A ladder of bounds on the lowest ¹Σg⁺ and ³Σu⁺ levels of C₂¹⁰⁺ at R = 1.25 bohr

Two electrons move in the continuum around fixed nuclei: C(1) and C(2) are a distance R apart, where R = 1.25. In atomic units Ĥ = h₁ + h₂ + 1/r₁₂, with h = −∇²/2 − 6/r_C(1) − 6/r_C(2). Energies omit the nuclear repulsion, 36/1.25 = 28.8. The point group is D∞h, of whose rotations about the z axis only multiples of 45° are used to sort the states. In each of the sectors ¹Σg⁺ (totally symmetric) and ³Σu⁺ (transforming like z), the levels are E₀ ≤ E₁ ≤ …, with each multiplet counted once. Enclose E₀.

Bounds are rounded outwards (lower ones and ρ down, upper ones up). Percentage gaps come from the printed numbers.

The simplest bound unites the centres. With the hydrogen-like g_A = −∇²/2 − 12/r_A, h = (1/2)g_C(1) + (1/2)g_C(2), so dropping the repulsion and filling each g's shells gives at least −144 for singlets (1s²) and −90 for triplets (1s 2s). The states of h below −3.79 are counted by the eigenvalues above 1 of its Birman–Schwinger kernel. Expanding that in 1300 Sturmians, with a bound on the rest, shows that eigenvalue number 26 is at most 0.98, so there are only 25: 5×σg + 4×σu + 3×πu + 2×πg + δg + δu + φu. Gaussian orbitals |i⟩ approximate those, and 2×σu + πu + 2×σg + πg more allow for correlation. Bounds on their residuals prove h ≥ Σ eᵢ|i⟩⟨i| − 3.79(1 − P), where P projects on all 33. These are the main ones used below, with their radius about the centre of charge and their e:

orbital | √⟨r²⟩ | e
1σg | 0.671 | −22.953
1σu | 0.681 | −22.734
2σg | 0.656 | −10.945
3σg | 1.2 | −8.182
2σu | 1.3 | −7.775
3σu | 1.1 | −5.840

¹Σg⁺ has 7·8/2 (σg⊗σg) + 6·7/2 (σu⊗σu) + 4·5/2 (πu⊗πu) + 3·4/2 (πg⊗πg) + 1·2/2 (δg⊗δg) + 1·2/2 (δu⊗δu) + 1·2/2 (φu⊗φu) = 68 configurations. ³Σu⁺ has 7·6 (σg⊗σu) + 4·3 (πu⊗πg) + 1·1 (δg⊗δu) = 55 configurations. Without repulsion a configuration has its bare energy, the sum of its e. A state with an electron outside P is only known to lie above −22.953 − 3.79 = −26.743, a ceiling on every bound from these orbitals. Bazley's projection restores part of the repulsion: by Cauchy–Schwarz, 1/r₁₂ is at least the operator that is (Q r₁₂ Q)⁻¹ on a set Q of configurations and 0 elsewhere, so that replacement lowers every level.

Alone in Q, a configuration is lifted by 1/⟨r₁₂⟩, which is less than its true ⟨1/r₁₂⟩, while the others stay at their bare energies. The lowest few are:

sector | configuration | bare | ⟨r₁₂⟩ | bare + 1/⟨r₁₂⟩ | ⟨1/r₁₂⟩
¹Σg⁺ | (1σg)² | −22.953 − 22.953 = −45.906 | 0.8131 | −44.68 | 2.25
¹Σg⁺ | (1σu)² | −22.734 − 22.734 = −45.468 | 0.8202 | −44.25 | 2.31
¹Σg⁺ | 1σg 2σg | −22.953 − 10.945 = −33.898 | 0.8518 | −32.72 | 1.61
¹Σg⁺ | 1σg 3σg | −22.953 − 8.182 = −31.135 | 1.291 | −30.36 | 1.09
¹Σg⁺ | 1σu 2σu | −22.734 − 7.775 = −30.509 | 1.340 | −29.76 | 1.11
³Σu⁺ | 1σg 1σu | −22.953 − 22.734 = −45.687 | 1.268 | −44.90 | 0.820
³Σu⁺ | 1σu 2σg | −22.734 − 10.945 = −33.679 | 0.9012 | −32.57 | 1.32
³Σu⁺ | 1σu 3σg | −22.734 − 8.182 = −30.916 | 1.308 | −30.15 | 0.970
³Σu⁺ | 1σg 2σu | −22.953 − 7.775 = −30.728 | 1.352 | −29.99 | 0.956
³Σu⁺ | 1σg 3σu | −22.953 − 5.840 = −28.793 | 1.190 | −27.95 | 1.08

With Q made of all configurations of the lowest orbitals (19 s in all), each sector's first two levels are bounded as follows:

orbitals | size of Q in ¹Σg⁺ | E₀ ≥ | E₁ ≥ | size of Q in ³Σu⁺ | E₀ ≥ | E₁ ≥
1 | 1 | −45.468 | −44.677 | 0 | −45.687 | −33.679
2 | 2 | −44.921 | −42.931 | 1 | −44.899 | −33.679
3 | 4 | −44.915 | −42.873 | 2 | −44.889 | −32.554
5 | 5 | −44.914 | −42.870 | 2 | −44.889 | −32.554
8 | 9 | −44.908 | −42.850 | 4 | −44.884 | −32.550
12 | 15 | −44.906 | −42.802 | 10 | −44.882 | −32.502
18 | 29 | −44.904 | −42.782 | 18 | −44.880 | −32.488
25 | 37 | −44.904 | −42.771 | 27 | −44.879 | −32.485
29 | 52 | −44.898 | −42.649 | 39 | −44.876 | −32.437
33 | 68 | −44.893 | −42.450 | 55 | −44.871 | −32.422

For a normalized ψ of K symmetrized correlated Gaussians, λ = ⟨Ĥ⟩ is an upper bound and r = (Ĥ − λ)ψ is the residual. If λ < ρ ≤ E₁, then (Ĥ − E₀)(Ĥ − ρ) ≥ 0, which gives Temple's E₀ ≥ λ − ‖r‖²/(ρ − λ). Even with half its kinetic energy, h is certified to stay above −48. So with T the electrons' kinetic energy and any s > 0, Ĥ + c ≥ (T + s)/2 for c = 96 + s/2. Dividing the product by Ĥ + c discounts the residual's short wavelengths, and gives the weighted bound E₀ ≥ λ − μ(ρ + c)/(ρ − λ) for a certified μ ≥ 2⟨r|(T + s)⁻¹|r⟩. Both norms are rounded up far enough to cover the rounding of λ.

¹Σg⁺ has ρ = −42.45, s = 20 and c = 106:

K | λ | ‖r‖² | μ | Temple's bound | weighted bound | seconds
2 | −44.058 | 698 | 1.72 | −478.2 | −112.035 | 0.1
4 | −44.663 | 467 | 0.424 | −255.7 | −56.839 | 0.2
8 | −44.831 | 219 | 0.0514 | −136.9 | −46.203 | 0.5
16 | −44.852 | 83.5 | 0.00778 | −79.7 | −45.058 | 1.2
32 | −44.8556 | 31.8 | 0.000612 | −58.1 | −44.8718 | 2.7
64 | −44.855897 | 11.9 | 3.02×10⁻⁵ | −49.81 | −44.856695 | 7.3
128 | −44.8559076 | 6.49 | 3.50×10⁻⁶ | −47.56 | −44.8560001 | 19

In the last row ρ − λ = 2.4059076, so the weighted bound subtracts 3.50×10⁻⁶·63.55/2.4059076 ≤ 0.0000925.

³Σu⁺ has ρ = −32.43, s = 20 and c = 106:

K | λ | ‖r‖² | μ | Temple's bound | weighted bound | seconds
1 | −41.411 | 802 | 6.27 | −130.8 | −92.774 | 0.04
2 | −44.057 | 698 | 1.71 | −104.1 | −54.878 | 0.07
4 | −44.659 | 466 | 0.418 | −82.8 | −47.174 | 0.1
8 | −44.823 | 149 | 0.0288 | −56.9 | −44.994 | 0.3
16 | −44.8350 | 63.8 | 0.00244 | −49.98 | −44.8495 | 0.7
32 | −44.83594 | 22.4 | 0.000183 | −46.65 | −44.83703 | 1.6
64 | −44.8360080 | 9.56 | 9.64×10⁻⁶ | −45.607 | −44.8360652 | 5.0

In the last row ρ − λ = 12.4060080, so the weighted bound subtracts 9.64×10⁻⁶·73.57/12.4060080 ≤ 0.0000572.

Here are the lower bounds together. In brackets is each one's gap to the best upper bound, relative to the ionization energy (the ion's ground energy, from a separate trial function, less this level's upper bound: −22.936 + 44.855 = 21.919 for ¹Σg⁺, −22.936 + 44.836 = 21.900 for ³Σu⁺).

method | ¹Σg⁺ | ³Σu⁺
united centres | −144 (452%) | −90 (206%)
bare | −45.906 (4.8%) | −45.687 (3.9%)
Bazley, one configuration | −45.468 (2.8%) | −44.899 (0.29%)
Bazley, 33 orbitals | −44.893 (0.17%) | −44.871 (0.16%)
Temple | −47.56 (12%) | −45.607 (3.5%)
weighted | −44.8560001 (0.00042%) | −44.8360652 (0.00026%)
E₀ ∈ | [−44.8560001, −44.8559076] | [−44.8360652, −44.8360080]

³Σu⁺ − ¹Σg⁺ is in [0.0198424, 0.0199921], and the first row whose bound on ³Σu⁺ proves that order is "weighted". Adding 28.8 for the centres puts ¹Σg⁺ above −16.057, at least 19.943 above separated ground-state C⁵⁺ + C⁵⁺ (−18 − 18 = −36). Adding 28.8 for the centres puts ³Σu⁺ above −16.037, at least 19.963 above separated ground-state C⁵⁺ + C⁵⁺. The lowest triplet is ³Σu⁺, as the same methods give ³Σg⁺ ≥ −32.641, ³Πu ≥ −31.548, ³Πg ≥ −31.331 and at least −28.137 in every other sector. The last trial functions have these means, which are not bounds (Σ runs over the electrons, and equivalent centres are averaged):

state | kinetic energy | r₁₂ | 1/r₁₂ | Σ1/r_C(1)
¹Σg⁺ | 35.685 | 1.26 | 0.833 | 6.781
³Σu⁺ | 35.917 | 1.27 | 0.816 | 6.797